Conserved strings in a compass model in a field on an open chain of four sites

Each site has a spin ½ with Pauli matrices X, Y, Z, and a string is a product of these. Find the lowest eigenvalue E₀, and the next, of
  (a) H = −2X₁X₂ − Z₂Z₃ − 2X₃X₄ − 2X₁ − X₂ − X₃ − 2X₄
  (b) H = X₁X₂ + 2Z₂Z₃ + X₃X₄ − X₁ − X₂ − X₃ − X₄
  (c) H = −3X₁X₂ − 3Z₂Z₃ − 3X₃X₄ − X₁ − X₂ − X₃ − X₄

Lower bounds are rounded down. Percentages come from the rounded numbers as printed.

(a) A sum Σ aP of mutually anticommuting strings squares to Σ a², so it is at least −√(Σ a²). Splitting the terms into such groups,
  −Z₂Z₃ − 2X₃X₄ ≥ −√(1 + 4) = −√5
  −2X₁ − X₂ − 2X₁X₂ − X₃ − 2X₄ ≥ −8 (term by term)
and E₀ ≥ −8 − √5 ≥ −10.2361.

The independent strings q₁ = X₁, q₂ = X₄ and q₃ = X₂X₃ commute with each other and with every term, so each can be set to ±1. Since X₁X₂ = q₁·X₂, X₃X₄ = q₂q₃·X₂, X₃ = q₃·X₂, X₁ = q₁, X₄ = q₂,
  H = −2q₁ − 2q₂ − Z₂Z₃ + (−2q₁ − 2q₂q₃ − 1 − q₃)X₂.
Here Z₂Z₃ and X₂ anticommute. In a sector their sum is traceless, and gives a square root with either sign.

Each row is a sector. Its lowest level is the constant, if any, minus the length of each vector of coefficients.
q₁ q₂ q₃ | constant | coefficients of Z₂Z₃, X₂ | lowest level
+ + + | −4 | (−1, −6) | −4 − √37 ≈ −10.083
+ + − | −4 | (−1, 0) | −5
+ − + | 0 | (−1, −2) | −√5 ≈ −2.236
+ − − | 0 | (−1, −4) | −√17 ≈ −4.123
− + + | 0 | (−1, −2) | −√5 ≈ −2.236
− + − | 0 | (−1, 4) | −√17 ≈ −4.123
− − + | 4 | (−1, 2) | 4 − √5 ≈ 1.764
− − − | 4 | (−1, 0) | 3

Each choice of the q's and of the roots' signs holds one state. So E₀ = −4 − √37 ≈ −10.0828, with one state. The next level is −5, and the gap is −1 + √37 ≈ 5.0828. The first bound was 1.5% too low.

(b) Grouping the terms,
  2Z₂Z₃ + X₃X₄ ≥ −√(4 + 1) = −√5
  −X₁ − X₂ + X₁X₂ − X₃ − X₄ ≥ −5 (term by term)
and E₀ ≥ −5 − √5 ≥ −7.2361.

As before,
  H = −q₁ − q₂ + 2Z₂Z₃ + (q₁ + q₂q₃ − 1 − q₃)X₂.

q₁ q₂ q₃ | constant | coefficients of Z₂Z₃, X₂ | lowest level
+ + + | −2 | (2, 0) | −4
+ + − | −2 | (2, 0) | −4
+ − + | 0 | (2, −2) | −2√2 ≈ −2.828
+ − − | 0 | (2, 2) | −2√2 ≈ −2.828
− + + | 0 | (2, −2) | −2√2 ≈ −2.828
− + − | 0 | (2, −2) | −2√2 ≈ −2.828
− − + | 2 | (2, −4) | 2 − 2√5 ≈ −2.472
− − − | 2 | (2, 0) | 0

Each choice of the q's and of the roots' signs holds one state. So E₀ = −4, with two states. The next level is −2√2, and the gap is 4 − 2√2 ≈ 1.1716. The first bound was 81% too low.

(c) Grouping the terms,
  −3Z₂Z₃ − 3X₃X₄ ≥ −√(9 + 9) = −3√2
  −X₁ − X₂ − 3X₁X₂ − X₃ − X₄ ≥ −7 (term by term)
and E₀ ≥ −7 − 3√2 ≥ −11.2427.

As before,
  H = −q₁ − q₂ − 3Z₂Z₃ + (−3q₁ − 3q₂q₃ − 1 − q₃)X₂.

q₁ q₂ q₃ | constant | coefficients of Z₂Z₃, X₂ | lowest level
+ + + | −2 | (−3, −8) | −2 − √73 ≈ −10.544
+ + − | −2 | (−3, 0) | −5
+ − + | 0 | (−3, −2) | −√13 ≈ −3.606
+ − − | 0 | (−3, −6) | −3√5 ≈ −6.708
− + + | 0 | (−3, −2) | −√13 ≈ −3.606
− + − | 0 | (−3, 6) | −3√5 ≈ −6.708
− − + | 2 | (−3, 4) | −3
− − − | 2 | (−3, 0) | −1

Each choice of the q's and of the roots' signs holds one state. So E₀ = −2 − √73 ≈ −10.5440, with one state. The next level is −3√5, and the gap is 2 − 3√5 + √73 ≈ 3.8358. The first bound was 6.6% too low.